A waveguide of width 4 with two bulges

x | 0 | 2 | 6 | 8 | 10 | 16 | 22 | 28 | 32 | 34 | 36 | 38
ceiling | 4 | 1 | 5 | 1 | 1 | 1 | 5 | 5 | 4 | 4 | 4 | 0
floor | 0 | −1 | 0 | −1 | −3 | −2 | −1 | −3 | −4 | −4 | −3 | −4

Two hard walls run straight between these heights, and level beyond them. Bound the eigenvalues λₙ of −∇² below the continuum.

Bounds are rounded outwards (lower ones down, upper ones up), and all levels with the potential V are rounded down. Gaps and percentages come from the printed numbers, and those over 300% keep two significant digits.

The continuum's edge is π²/16 = 0.6168503. A cross-section of width w costs at least V = π²/w², so the lowest level of −f″ + Vf is a lower bound. Trial states f(x) times the local transverse ground state instead see W = V + (π²(a² + ab + b²)/3 + (a − b)²/4)/w², where a and b are the floor's and ceiling's slopes. So every level of −f″ + Wf is an upper bound (Born–Huang).

x | w | a, b | Ww²
0 to 2 | 4 to 2 | −1/2, −3/2 | 25π²/12 + 1/4 = 20.81
2 to 6 | 2 to 5 | 1/4, 1 | 23π²/16 + 9/64 = 14.33
6 to 8 | 5 to 2 | −1/2, −2 | 11π²/4 + 9/16 = 27.70
8 to 10 | 2 to 4 | −1, 0 | 4π²/3 + 1/4 = 13.41
10 to 16 | 4 to 3 | 1/6, 0 | 109π²/108 + 1/144 = 9.968
16 to 22 | 3 to 6 | 1/6, 2/3 | 43π²/36 + 1/16 = 11.85
22 to 28 | 6 to 8 | −1/3, 0 | 28π²/27 + 1/36 = 10.26
28 to 32 | 8 | −1/4, −1/4 | 17π²/16 = 10.49
32 to 34 | 8 | 0, 0 | π² = 9.870
34 to 36 | 8 to 7 | 1/2, 0 | 13π²/12 + 1/16 = 10.75
36 to 38 | 7 to 4 | −1/2, −2 | 11π²/4 + 9/16 = 27.70

At the energy edge − κ², the solution that decays on the left starts with f′/f = κ. By Sturm, a level lies lower exactly if f has a node or ends with f′/f < −κ. In unit steps, integrate with each step's least V at κ = 0.66, and with its largest W at κ = 0.63. The integration carries unrounded values.

to x | w there | least V | f′/f | largest W | f′/f
1 | 3 | 0.617 | 0.660 | 2.312 | 1.385
2 | 2 | 1.097 | 0.906 | 5.203 | 2.220
3 | 11/4 | 1.305 | 1.040 | 3.582 | 1.843
4 | 7/2 | 0.806 | 0.836 | 1.895 | 1.329
5 | 17/4 | 0.546 | 0.665 | 1.170 | 1.018
6 | 5 | 0.395 | 0.533 | 0.793 | 0.808
7 | 7/2 | 0.395 | 0.489 | 2.262 | 1.384
8 | 2 | 0.806 | 0.717 | 6.926 | 2.581
9 | 3 | 1.097 | 0.917 | 3.352 | 1.789
10 | 4 | 0.617 | 0.720 | 1.490 | 1.182
11 | 23/6 | 0.617 | 0.676 | 0.678 | 0.779
12 | 11/3 | 0.672 | 0.694 | 0.741 | 0.735
13 | 7/2 | 0.734 | 0.732 | 0.814 | 0.763
14 | 10/3 | 0.806 | 0.778 | 0.897 | 0.811
15 | 19/6 | 0.888 | 0.829 | 0.994 | 0.868
16 | 3 | 0.984 | 0.885 | 1.108 | 0.930
17 | 7/2 | 0.806 | 0.809 | 1.317 | 1.032
18 | 4 | 0.617 | 0.697 | 0.967 | 0.892
19 | 9/2 | 0.487 | 0.597 | 0.741 | 0.759
20 | 5 | 0.395 | 0.511 | 0.585 | 0.647
21 | 11/2 | 0.326 | 0.437 | 0.474 | 0.552
22 | 6 | 0.274 | 0.370 | 0.392 | 0.469
23 | 19/3 | 0.246 | 0.318 | 0.285 | 0.365
24 | 20/3 | 0.222 | 0.273 | 0.256 | 0.294
25 | 7 | 0.201 | 0.230 | 0.231 | 0.236
26 | 22/3 | 0.184 | 0.189 | 0.209 | 0.182
27 | 23/3 | 0.168 | 0.148 | 0.191 | 0.129
28 | 8 | 0.154 | 0.105 | 0.175 | 0.073
29 | 8 | 0.154 | 0.070 | 0.164 | 0.015
30 | 8 | 0.154 | 0.040 | 0.164 | −0.041
31 | 8 | 0.154 | 0.012 | 0.164 | −0.103
32 | 8 | 0.154 | −0.015 | 0.164 | −0.179
33 | 8 | 0.154 | −0.043 | 0.154 | −0.301
34 | 8 | 0.154 | −0.073 | 0.154 | −0.532
35 | 15/2 | 0.154 | −0.109 | 0.191 | −1.212
36 | 7 | 0.175 | −0.128 | 0.219 | node
37 | 11/2 | 0.201 | −0.124 | 0.916 | –
38 | 4 | 0.326 | 0.016 | 1.731 | –

The first ends above −0.66 with no node, so no level is below 0.1812. The second has a node, so λ₁ ≤ 0.2200. These and finer steps give these levels, where with V only the first is a bound:

step | levels with V | with W
1 | 0.1895, 0.2800, 0.3943, 0.5267 | 0.2118, 0.3321, 0.4880
1/4 | 0.1927, 0.2891, 0.4084, 0.5460 | 0.2080, 0.3221, 0.4712
1/32 | 0.1938, 0.2919, 0.4129, 0.5522 | 0.2070, 0.3194, 0.4667

Cutting off a lead 1.5 widths down with a Robin wall of coefficient κ leaves a tail that costs at least its threshold minus κ². So λₙ is at least the smaller of that and the cut region's n-th level, which finite elements bound by Lehmann–Goerisch. The same functions, with tails that decay at the rate κ, give upper bounds. Binding is the edge minus the upper bound.

n | κ | lower | upper | binding/edge | gap/binding
1 | 0.6425 | 0.203835 | 0.203836 | 67.0% | 0.00024%
2 | 0.5544 | 0.309407 | 0.309408 | 49.8% | 0.00033%
3 | 0.4109 | 0.447921 | 0.447923 | 27.4% | 0.0012%
4 | 0.1058 | 0.605628 | 0.605634 | 1.82% | 0.053%

Neumann cuts at x = 0 and 38 leave level 5 at or above 0.7041, so exactly four levels lie below the edge. Of the binding energies of the first four, in steps of 1/32, V gives 102%, 106%, 121% and 580%, and W gives 99%, 97%, 89% and nothing.